Carrying a lower bound's operators from one geometry to the next: 4 electrons in 5 orbitals of [HC≡C···H···SiH₃]⁺ with H1 2.34 Å from C2 and 1.47 Å from Si

The reacting complex [HC≡C···H···SiH₃]⁺, with H1 2.34 Å from C2 and 1.47 Å from Si, in a straight line. Bond lengths in Å: C2–C3 1.19. We keep 4 electrons in 5 localized RHF/def2-SVP orbitals, and freeze the other 26. Filled in the mean field: 1 = σ(C2–H1–Si), 2 = π(C2–C3). Empty: 3 = σ*(H1–Si), 4 = π*(C2–C3), 5 = sp(C2).

Let a_p and b_p remove an up and a down electron from orbital p, and E_pq = a_p†a_q + b_p†b_q. Then H = Σ h_pq E_pq + ½ Σ (pq|rs) (E_pq E_rs − δ_qr E_ps) is defined by these rounded integrals, with h_pq = h_qp and (pq|rs) = (qp|rs) = (rs|pq). Any others are set to zero. That can drop small repulsion integrals, apart from their mean field, which we add to h. With that and the rounding, this H is only a model of the active space. Energies are in millihartree.
h11 = −1715, h22 = −1634, h33 = −834, h44 = −1242, h55 = −1691, h13 = −128, h15 = −68, h24 = −107, h35 = −47
(11|11) = 521, (11|22) = 209, (11|33) = 396, (11|44) = 203, (11|55) = 354, (22|22) = 507, (22|33) = 140, (22|44) = 495, (22|55) = 415, (33|33) = 399, (33|44) = 137, (33|55) = 232, (44|44) = 520, (44|55) = 404, (55|55) = 617
(12|12) = 4, (13|13) = 75, (14|14) = 5, (15|15) = 97, (24|24) = 140, (25|25) = 21, (35|35) = 18, (45|45) = 27
(11|13) = 75, (11|15) = −94, (11|24) = 45, (11|35) = −51, (22|13) = 27, (22|15) = 85, (22|24) = 20, (22|35) = 4, (33|13) = 18, (33|15) = −86, (33|24) = 23, (33|35) = −27, (44|13) = 26, (44|15) = 83, (44|24) = −19, (44|35) = 4, (55|13) = 61, (55|15) = 102, (55|24) = 126, (55|35) = −8
(12|14) = 3, (12|25) = 8, (12|45) = 9, (13|15) = −19, (13|24) = 9, (13|35) = −31, (14|25) = 8, (14|45) = 11, (15|24) = 33, (15|35) = 27, (25|45) = 22, (34|45) = 2

E₀ is the lowest energy of this finite-basis H for 4 electrons with total spin 0. ⟨H⟩ is linear in the moments γ_pq = ⟨E_pq⟩ and Γ(pq|rs) = ⟨E_pq E_rs⟩ − δ_qr γ_ps, the spin-free one- and two-electron reduced density matrices (RDMs). As H is real, we can take the state to be real, with γ_pq = γ_qp and Γ(pq|rs) = Γ(rs|pq) = Γ(qp|sr). Minimizing ⟨H⟩ over all values of the moments that meet a chosen set of necessary conditions is a semidefinite program, and gives a lower bound (the variational 2-RDM method, or bootstrap).

Our operators are the excitations E_pq, the triplet excitations M_pq = √6 b_p†a_q, the singlet pairs S_pq = b_q a_p + b_p a_q, the triplet pairs T_pq = √6 a_q a_p, the hole pairs S† and T†, and c_p = √2 a_p and c†. The square roots only clear fractions. Averaging a state over all directions of its spin leaves γ and Γ unchanged, so we always do so, for trial states too. Then γ and Γ determine the averages of our operators' products. Normal ordering gives
⟨E_pq†E_rs⟩ = δ_pr γ_qs + Γ(qp|rs)
⟨M_pq†M_rs⟩ = 3δ_pr γ_qs − Γ(qp|rs) − 2Γ(qs|rp)
⟨S_pq†S_rs⟩ = Γ(pr|qs) + Γ(ps|qr)
⟨T_pq†T_rs⟩ = Γ(pr|qs) − Γ(ps|qr)
For holes, add 2δ_pq w_rs + 2δ_rs w_pq − δ_ps w_rq − δ_rq w_ps to each Γ(pq|rs), where w = δ − γ.

The N-representability conditions that we impose are:
- Sum rules, two for the number of electrons and one for the total spin: Σ γ_pp = 4, Σ_r Γ(pq|rr) = 3γ_pq and Σ_r Γ(pr|rq) = 0.
- Box bounds: 0 ≤ γ_pp ≤ 2, 0 ≤ Γ(pp|qq) ≤ 4, and any other γ is within ±1 and Γ within ±2.
- ⟨A†A⟩ ≥ 0 for each single operator A above.
- The square O†O has ⟨O†O⟩ ≥ 0 for every real combination O of the operators in a chosen basis, so that their moment matrix ⟨A†B⟩ is positive semidefinite. It has a block for each type of operator, and the constant 1 counts as type E. Complete blocks give the P (S, T), Q (S†, T†) and G (E, M) conditions.

This H is small enough to diagonalize, so we do that first. To make a trial state, we take the main kets of the exact lowest state, and optimize and round their amplitudes. This trial state, which we don't normalize, gives an upper bound. In its kets, pq creates the singlet pair a_p†b_q† + a_q†b_p†, and pp creates a_p†b_p†.
ψ = 100|11 22⟩ − 17|11 44⟩ − 14|22 55⟩ + 8|15 22⟩ − 5|22 33⟩ − 4|11 55⟩ + 3|12 45⟩ − 2|11 24⟩ − 2|15 24⟩ + 2|24 55⟩ + 2|44 55⟩ − |13 24⟩ − |15 44⟩
Its energy is U ≈ −4888.419, and its correlation energy, counted from its first ket, is 46. The orbitals hold 1.94, 1.93, 0.01, 0.06 and 0.06 electrons. By the gap we mean U minus the lower bound, and by a gain or loss a rise or fall of the lower bound. We also solve with complete blocks beforehand, and use that bound and E₀ to judge our progress and decide when to stop.

We start from the 63 operators that come nearest to annihilating ψ, and add 6 by a quick search that, after each solve, takes the candidate with the highest estimated gain per operator. That gives this basis:
Block E: all but the constant, E11, E22, E31, E32, E41 and E51
Block M: all but M12, M21, M24, M31, M32, M34, M35, M41, M42, M45 and M54
Block S: all but S12, S14, S22, S25, S44 and S55
Block S†: all but S33†, S34†, S35†, S44†, S45† and S55†
Block T: all but T12, T14 and T25
Block T†: all but T23†, T34†, T35† and T45†
Block c: c3, c4, c5
Block c†: c1†, c2†
The bound is then −4969.3.

At each step we look for single operators or small groups that would rule out the current minimizer, and shortlist them, mainly by cheap estimates that use ψ. We try each candidate by solving again, and keep the one that raises the bound most per operator. Those that we show or work through are picked afterwards: the winner, and a sample that favours large gains and violations. Choices are made before rounding, and ties or very near ties are broken arbitrarily. Gains, losses and computed bounds follow from the rounded gaps, so a very small gain or loss shows as zero. Moments, matrix entries, weights and other diagnostics are each rounded from unrounded values, so they can disagree in the last digits, or show as zero when small. Numbers are computed in floating point unless they are called proved. Proved bounds are rounded outwards, and the windows between them come from the printed numbers, as do percentages. By the minimizer we mean the optimal moments, taken near their analytic centre if they aren't unique.

The dual solution is a certificate: it writes ⟨H⟩ as the bound plus nonnegative terms, such as weighted squares. A term's slack is its value in ψ, so the slacks add up to the gap and show where the bound, or ψ, falls short. In a tight certificate, an operator's square can therefore have a large weight only if the operator nearly annihilates ψ. A certificate's split into squares isn't unique, so squares that we quote in different places can come from different splits. If a square averages to −v at the minimizer, forcing it up to zero should raise the bound by about kv²/2, where k is its stiffness. A new operator often gains more than that, since it allows other squares too. One extra solve gives the stiffness of every square: 1/k = gᵀ(∇²Φ)⁻¹g, where g is the gradient of that average with respect to the independent moments, and Φ = −μ Σ log det is the interior-point solver's barrier, summed over the blocks and scalar inequalities, at the central path's point with μ = gap/200. These estimates can be a poor guide, so we leave them out at steps where box bounds account for much of the gap, and out of a step's table, or its set of worked examples, if that has an estimate far above the gap.

Step 1. The gap is 80.9. We try 36 candidates, and show 11.
Slack in each block or other part of the certificate, leaving out any that rounds to zero: box bounds 11, single operators 5, E 34, M 16, S 7, S† 7, T 1.
(a) The minimizer has Γ(14|14) = −2 (0.00 in ψ; coefficient 5 in ⟨H⟩, counting every term with this moment), γ11 = 1.74, γ44 = 0.19, Γ(11|11) = 1.53 and Γ(44|44) = 0. For O = S11† + 0.7 S44†,
⟨O†O⟩ = [4 − 4γ11 + 2Γ(11|11)] + 0.49[4 − 4γ44 + 2Γ(44|44)] + 2.8Γ(14|14) = 0.10 + 1.59 − 5.60 = −3.91, against 2.0 in ψ.
Adding S44† would give the enlarged matrix the lowest eigenvalue −2.9, whose eigenvector's square has stiffness 16, which suggests a gain of 67. It gains 29.0.
(b) The minimizer has γ24 = −0.48 (−0.04 in ψ; coefficient −214 in ⟨H⟩) and γ55 = 0.27 (0.06 in ψ). For A = T25†, B = T14†, C = T45† and D = T23†,
⟨A†A⟩ = 6 − 3γ22 − 3γ55 + Γ(22|55) − Γ(25|52) = 0.577
⟨A†B⟩ = Γ(12|45) − Γ(15|42) = −0.240, ⟨B†B⟩ = 6 − 3γ11 − 3γ44 + Γ(11|44) − Γ(14|41) = 0.65
⟨A†C⟩ = −3γ24 + Γ(24|55) − Γ(25|54) = 1.576, ⟨B†C⟩ = 3γ15 + Γ(14|45) − Γ(15|44) = 0.01, ⟨C†C⟩ = 6 − 3γ44 − 3γ55 + Γ(44|55) − Γ(45|54) = 4.63
⟨A†D⟩ = −3γ35 + Γ(22|35) − Γ(23|52) = −0.11, ⟨B†D⟩ = Γ(12|43) − Γ(13|42) = −0.06, ⟨C†D⟩ = Γ(24|35) − Γ(25|34) = 0.00, ⟨D†D⟩ = 6 − 3γ22 − 3γ33 + Γ(22|33) − Γ(23|32) = 0.59
So O = A + 0.4B − 0.3C + 0.2D has ⟨O†O⟩ = −0.072, against 0.50 in ψ.
Adding T23† and T45† would give eigenvalue −0.10 and stiffness 37, so we expect 0.2. They gain 0.5, and separately they gain 0.0 and 0.2.
(c) For O = S44 + 0.7 S11,
⟨O†O⟩ = 2Γ(44|44) + 0.98Γ(11|11) + 2.8Γ(14|14) = 0.00 + 1.50 − 5.60 = −4.10, against 2.0 in ψ.
Adding S44 would give eigenvalue −2.8 and stiffness 16, so we expect 63. It gains 17.1.
Gains from other candidates: the constant → 8.2; E11 → 8.2; E22 → 8.3; E41 → 9.4; E51 → 13.4; M41 → 10.7; S55† → 14.9; T23†, T34† and T45† → 0.5.
We keep S44†, which puts a singlet pair into π*(C2–C3). To see why S22† and S44† go together, note that S22†|11 44⟩ = S44†|11 22⟩. These kets have amplitudes −17 and 100 in ψ, so they cancel in S22† + 0.17 S44†. Its square averages to 0.0065 in ψ, against 0.12 for S22† alone. The new certificate has S44† in the square of S22† − 0.31 S24† + 0.22 S44† + 0.12 S11† + …, with weight 49, and its cross terms with S44† supply 43 of the coefficient 140 of Γ(24|24) in ⟨H⟩.

Step 2. The gap is 51.9. We try 31 candidates, and show 11.
(a) The minimizer has Γ(15|24) = −0.45 (−0.13 in ψ; coefficient 66 in ⟨H⟩) and Γ(15|51) = −0.19 (0.01 in ψ; coefficient 97 in ⟨H⟩). For A = E24, B = E15, C = E51 and D = E42,
⟨A†A⟩ = γ44 + Γ(24|42) = 0.12
⟨A†B⟩ = Γ(15|42) = 0.09, ⟨B†B⟩ = γ55 + Γ(15|51) = 0.18
⟨A†C⟩ = Γ(15|24) = −0.45, ⟨B†C⟩ = Γ(15|15) = −0.47, ⟨C†C⟩ = γ11 + Γ(15|51) = 1.60
⟨A†D⟩ = Γ(24|24) = −0.37, ⟨B†D⟩ = Γ(15|24) = −0.45, ⟨C†D⟩ = Γ(15|42) = 0.09, ⟨D†D⟩ = γ22 + Γ(24|42) = 1.64
So O = A + 0.9B + 0.5C + 0.4D has ⟨O†O⟩ = −0.37, against 0.28 in ψ.
Adding E51 would give eigenvalue −0.18 and stiffness 580, so we expect 9.4. It gains 10.3.
(b) The minimizer has Γ(11|11) = 1.64 (1.92 in ψ), Γ(15|15) = −0.47 (−0.27 in ψ; coefficient 97 in ⟨H⟩), γ11 = 1.788, γ55 = 0.37 and Γ(55|55) = 0.07. For O = S11† + 0.3 S55†,
⟨O†O⟩ = [4 − 4γ11 + 2Γ(11|11)] + 0.09[4 − 4γ55 + 2Γ(55|55)] + 1.2Γ(15|15) = 0.13 + 0.24 − 0.56 = −0.19, against 0.11 in ψ.
Adding S55† would give eigenvalue −0.37 and stiffness 81, so we expect 5.5. It gains 9.6.
Gains from other candidates: the constant → 1.1; E11, E22 and E31 → 8.6; M21 → 0.6; M31 → 1.0; M45 → 0.7; M54 → 0.8; S55 → 7.2; S35† → 0.7; T12 → 0.5.
We keep E51, which moves an electron from σ(C2–H1–Si) to sp(C2). Note that E15|22 55⟩ = E51|11 22⟩. These kets have amplitudes −14 and 100 in ψ, so they cancel in E15 + 0.14 E51. Its square averages to 0.035 in ψ, against 0.072 for E15 alone. The new certificate has E51 in the square of E24 + 0.83 E15 − 0.45 E33 + 0.26 E51 + …, with weight 60, and its cross terms with E51 supply 31 of the coefficient 66 of Γ(15|24) in ⟨H⟩.

In tables, O combines the new operators, and perhaps some already in the basis, so that its square has a negative average at the minimizer.

Steps 3 to 10, showing only what we keep:
step | gap | add | O | ⟨O†O⟩ | in ψ | gain
3 | 41.6 | S55† | S11† + 0.3 S55† | −0.19 | 0.11 | 8.2
4 | 33.4 | S55 | S24 + S55 | −0.70 | 0.10 | 6.7
5 | 26.68 | E11 | E15 + 0.2 E51 − 0.1 E11 + 0.1 E42 | −0.031 | 0.015 | 3.98
6 | 22.70 | S33† | S11† + 0.13 S33† + 0.1 S55† | −0.037 | 0.038 | 3.99
7 | 18.71 | S22, S44 | S44 + 0.6 S55 + 0.2 S22 | −0.37 | 0.029 | 6.01
8 | 12.70 | E31 | E24 + 0.8 E13 + 0.3 E42 + 0.2 E31 | −0.028 | 0.080 | 2.41
9 | 10.29 | M24, M42 | M15 + M24 − 0.3 M42 − 0.3 M51 | −0.80 | 0.17 | 3.34
10 | 6.95 | 1 | E13 + 0.8 E55 + 0.6 E11 + 0.1 E31 − 1.2 | −0.022 | 0.017 | 1.56

With 12 operators added, the gap is 5.39. We stop here, and accept this gap against the 4.35 that complete blocks would leave. We try removing each operator in turn, and drop 31 that add little. We keep these, with a gap of 5.79:
Block E: all but E22, E23, E25, E32, E34, E35, E41 and E43
Block M: M11, M14, M15, M22, M24, M42, M44, M51, M52, M53, M55
Block S: all but S12, S14, S23, S25, S34 and S45
Block S†: S11†, S13†, S15†, S22†, S24†, S33†, S44†, S55†
Block T: T13, T15, T24, T35

The sum-of-squares certificate for the conditions that we chose, rounded to rational numbers and verified in exact arithmetic, proves E₀ ≥ −4894.21. These are some of its main squares:
weight | operator | slack
202 | E24 + 0.35 E55 + 0.19 E42 + 0.18 E15 + … | 0.9
124 | S11† − 0.5 S15† + 0.1 S55† + 0.09 S13† + … | 0.5
86 | E15 − 0.59 E33 − 0.54 E11 + 0.91 + … | 0.7
18 | M24 − 0.67 M55 + 0.46 M15 − 0.44 M44 + … | 0.1
Note that E24|11 44⟩ = E42|11 22⟩. These kets have amplitudes −17 and 100 in ψ, so they cancel in E24 + 0.17 E42. Its square averages to 0.013 in ψ, against 0.068 for E24 alone.
Note that S11†|22 55⟩ = S55†|11 22⟩. These kets have amplitudes −14 and 100 in ψ, so they cancel in S11† + 0.14 S55†. Its square averages to 0.012 in ψ, against 0.087 for S11† alone.
Since E15 takes an electron from the nearly empty sp(C2), it nearly annihilates ψ, and its square averages to only 0.072 there.

With the trial state, we have proved −4894.21 ≤ E₀ ≤ −4888.41, a window of 5.80, or 13% of ψ's correlation energy. Our earlier diagonalization gave E₀ ≈ −4889.21, so the lower bound is off by 5.00 and the upper by 0.80.

The next geometry: 4 electrons in 5 orbitals of [HC≡C···H···SiH₃]⁺ with H1 1.09 Å from C2 and 2.16 Å from Si. The orbitals are now 1 = σ(H1–C2), 2 = πz(C2–C3), 3 = py(Si), 4 = πz*(C2–C3), 5 = σ*(H1–C2). We number each geometry's orbitals to match the last as well as we can, by their names, integrals and mean-field density, and carry each operator over by those numbers. H now has these integrals:
h11 = −2355, h22 = −1780, h33 = −983, h44 = −1429, h55 = −1474, h13 = −147, h15 = 136, h24 = −224, h35 = 172
(11|11) = 678, (11|22) = 365, (11|33) = 254, (11|44) = 378, (11|55) = 667, (22|22) = 483, (22|33) = 154, (22|44) = 485, (22|55) = 391, (33|33) = 387, (33|44) = 153, (33|55) = 255, (44|44) = 519, (44|55) = 404, (55|55) = 706
(12|12) = 19, (13|13) = 22, (14|14) = 27, (15|15) = 162, (24|24) = 136, (25|25) = 16, (35|35) = 8, (45|45) = 25
(11|13) = 77, (11|15) = 10, (11|24) = 119, (11|35) = −6, (22|13) = 36, (22|15) = −81, (22|24) = 9, (22|35) = −19, (33|13) = −23, (33|15) = 41, (33|24) = 28, (33|35) = 10, (44|13) = 39, (44|15) = −87, (44|24) = −12, (44|35) = −20, (55|13) = 73, (55|15) = 3, (55|24) = 127, (55|35) = −8
(12|14) = 22, (12|23) = 2, (12|25) = −15, (12|34) = 3, (12|45) = −19, (13|15) = −8, (13|24) = 16, (14|23) = 3, (14|25) = −18, (14|34) = 4, (14|45) = −24, (15|24) = −35, (15|35) = 25, (23|25) = −2, (23|45) = −2, (24|35) = −7, (25|34) = −3, (25|45) = 19, (34|45) = −4

As before, we first diagonalize H, solve with complete blocks, and make a trial state:
ψ = 200|11 22⟩ − 34|11 44⟩ − 17|22 55⟩ − 5|12 45⟩ − 3|13 24⟩ − 3|22 33⟩ + 3|22 35⟩ + 3|44 55⟩ − 2|14 23⟩ − 2|22 44⟩
Its energy is U ≈ −5727.943, and its correlation energy, counted from its first ket, is 41. The orbitals hold 1.98, 1.94, 0.00, 0.06 and 0.02 electrons.

With the same 50 operators, the bound is −5763.4 and the gap is 35.5. This is what removing some of them would lose, for the last H and for this one:
operator | loss before | loss now
E55 | 2.93 | 1.7
M44 | 0.41 | 0.2
M55 | 12.28 | 11.9
S11 | 5.32 | 1.7
S35 | 10.57 | 44.2
T35 | 0.84 | 4.0

Step 1. The gap is 35.5. We try 22 candidates, and show 7.
Slack by part: box bounds 31.9, single operators 0.1, E 1.8, M 0.5, S 0.3, S† 0.2, T 0.7.
(a) The minimizer has Γ(14|43) = −2 (0.00 in ψ; coefficient 8 in ⟨H⟩), γ33 = 0.01, γ44 = 0.06, Γ(11|33) = 0.01, Γ(13|31) = 0.00, Γ(13|44) = 0.00 and Γ(44|44) = 0.06. For O = M13 − M44,
⟨O†O⟩ = [3γ33 − 2Γ(11|33) − Γ(13|31)] + [3γ44 − 3Γ(44|44)] + 2[Γ(13|44) + 2Γ(14|43)] = 0.01 + 0.00 − 8.00 = −7.99, against 0.01 in ψ.
Adding M13 would constrain Γ(14|23), Γ(12|43), Γ(14|43) and Γ(12|23), whose box-bound terms have slack 11.9 + 11.9 + 7.1 + 0.9 = 31.8. It gains 31.4.
(b) The minimizer has Γ(12|23) = 2 (0.00 in ψ; coefficient 4 in ⟨H⟩) and Γ(14|43) = −2 (0.00 in ψ; coefficient 8 in ⟨H⟩). For A = M22, B = M44 and C = M31,
⟨A†A⟩ = 3γ22 − 3Γ(22|22) = 0.01
⟨A†B⟩ = −Γ(22|44) − 2Γ(24|42) = 0.00, ⟨B†B⟩ = 3γ44 − 3Γ(44|44) = 0.00
⟨A†C⟩ = −2Γ(12|23) − Γ(13|22) = −4.00, ⟨B†C⟩ = −Γ(13|44) − 2Γ(14|43) = 4.00, ⟨C†C⟩ = 3γ11 − 2Γ(11|33) − Γ(13|31) = 5.92
So O = A − B + 0.9C has ⟨O†O⟩ = −10, against 4.8 in ψ.
Adding M31 would constrain Γ(14|23), Γ(12|43), Γ(14|43) and Γ(12|23), whose box-bound terms have slack 11.9 + 11.9 + 7.1 + 0.9 = 31.8. It gains 17.9.
Gains from other candidates: E34 → 20.0; S12, S14 and S34 → 19.7; S14 and S23 → 11.8; S14† and S23† → 11.7; T14† and T23† → 11.4.
We keep M13, which moves an electron from py(Si) to σ(H1–C2) and flips its spin. Since M13 takes an electron from the nearly empty py(Si), it nearly annihilates ψ, and its square averages to only 0.0032 there. The new certificate has M13 in the square of M15 − 0.97 M13 + 0.84 M53 + 0.07 M24 + …, with weight 24, and its cross terms with M13 supply all of the coefficient 6 of Γ(12|43) in ⟨H⟩.

Step 2. The gap is 4.14. We try 22 candidates, and show 11.
Terms with most slack, taking at most one from each block: the square of E12 + 0.88 E45 − 0.55 E21 − 0.54 E54 + … with weight 50 has 0.9; the square of M15 − 0.48 M13 + 0.39 M44 + 0.31 M11 + … with weight 63 has 0.6.
(a) The minimizer has Γ(14|23) = −0.11 (−0.01 in ψ; coefficient 6 in ⟨H⟩). For A = M24, B = M42, C = M31 and D = M51,
⟨A†A⟩ = 3γ44 − 2Γ(22|44) − Γ(24|42) = 0.1807
⟨A†B⟩ = −3Γ(24|24) = 1.004, ⟨B†B⟩ = 3γ22 − 2Γ(22|44) − Γ(24|42) = 5.80
⟨A†C⟩ = −Γ(13|24) − 2Γ(14|23) = 0.283, ⟨B†C⟩ = −2Γ(12|43) − Γ(13|42) = 0.05, ⟨C†C⟩ = 3γ11 − 2Γ(11|33) − Γ(13|31) = 5.92
⟨A†D⟩ = −2Γ(14|25) − Γ(15|24) = −0.18, ⟨B†D⟩ = −2Γ(12|45) − Γ(15|42) = −0.05, ⟨C†D⟩ = −2Γ(11|35) − Γ(13|51) = 0.00, ⟨D†D⟩ = 3γ11 − 2Γ(11|55) − Γ(15|51) = 5.93
So O = A − 0.17B − 0.05C + 0.03D has ⟨O†O⟩ = −0.011, against 0.011 in ψ.
Adding M31 would give eigenvalue −0.019 and stiffness 3800, so we expect 0.69. It gains 0.74.
(b) The minimizer has Γ(14|23) = −0.109 (−0.01 in ψ; coefficient 6 in ⟨H⟩), Γ(11|22) = 3.83, Γ(12|21) = −1.91, Γ(13|24) = −0.065, Γ(33|44) = 0.006 and Γ(34|43) = −0.003. For O = S34 + 0.1 S12,
⟨O†O⟩ = [Γ(33|44) + Γ(34|43)] + 0.01[Γ(11|22) + Γ(12|21)] + 0.2[Γ(13|24) + Γ(14|23)] = 0.0030 + 0.0192 − 0.0348 = −0.0126, against 0.011 in ψ.
Adding S12 and S34 would give eigenvalue −0.013 and stiffness 2700, so we expect 0.23. They gain 0.26, though neither helps alone.
(c) The minimizer has Γ(24|53) = 0.065 (0.00 in ψ; coefficient −14 in ⟨H⟩), Γ(23|54) = −0.032 (0.000 in ψ; coefficient −4 in ⟨H⟩), Γ(22|55) = 0.03 and Γ(25|52) = −0.02. For O = T34 + 0.8 T25,
⟨O†O⟩ = [Γ(33|44) − Γ(34|43)] + 0.64[Γ(22|55) − Γ(25|52)] + 1.6[Γ(23|54) − Γ(24|53)] = 0.009 + 0.032 − 0.155 = −0.114, against 0.030 in ψ.
Adding T25 and T34 would give eigenvalue −0.069 and stiffness 37, so we expect 0.09. They gain 0.10, though neither helps alone.
Gains from other candidates: E34 → 0.69; E35 → 0.42; E41 → 0.11; M32 → 0.03; S12, S25 and S34 → 0.36; S12† and S34† → 0.05; S12†, S34† and S45† → 0.30; T14 and T23 → 0.27.
We keep M31, which moves an electron from σ(H1–C2) to py(Si) and flips its spin.

With 2 operators added, the gap is 3.40. We stop here, and accept this gap against the 2.192 that complete blocks would leave. We try removing each operator in turn, and drop M14, M52 and T13, which add little. The gap is then 3.42.

The sum-of-squares certificate for the conditions that we chose, rounded to rational numbers and verified in exact arithmetic, proves E₀ ≥ −5731.36. These are some of its main squares:
weight | operator | slack
251 | E15 + 0.45 E55 + 0.39 E11 − 0.78 + … | 0.20
160 | E24 + 0.81 E55 + 0.75 E11 − 1.48 + … | 0.26
111 | M15 + 0.27 M55 + 0.25 M53 + 0.25 M44 + … | 0.10
41 | M24 + 0.29 M53 − 0.22 M11 − 0.17 M42 + … | 0.14
The sum E11 + E55 counts the electrons in σ(H1–C2) and σ*(H1–C2) together, and that number fluctuates much less than its parts: its variance is 0.0024 in ψ, against 0.031 for E55 alone.

With the trial state, we have proved −5731.36 ≤ E₀ ≤ −5727.94, a window of 3.42, or 8.3% of ψ's correlation energy. Our earlier diagonalization gave E₀ ≈ −5728.25, so the lower bound is off by 3.11 and the upper by 0.31.

Here is a summary, with the gap that each H has if we give it the final basis, or complete blocks:
H1–C2 minus H1–Si in Å | gap at first | added | dropped | kept | gap then | with the final basis | with complete blocks
0.87 | 80.9 | 12 | 31 | 50 | 5.79 | 8.32 | 4.35
−1.07 | 35.5 | 2 | 3 | 49 | 3.42 | 3.42 | 2.192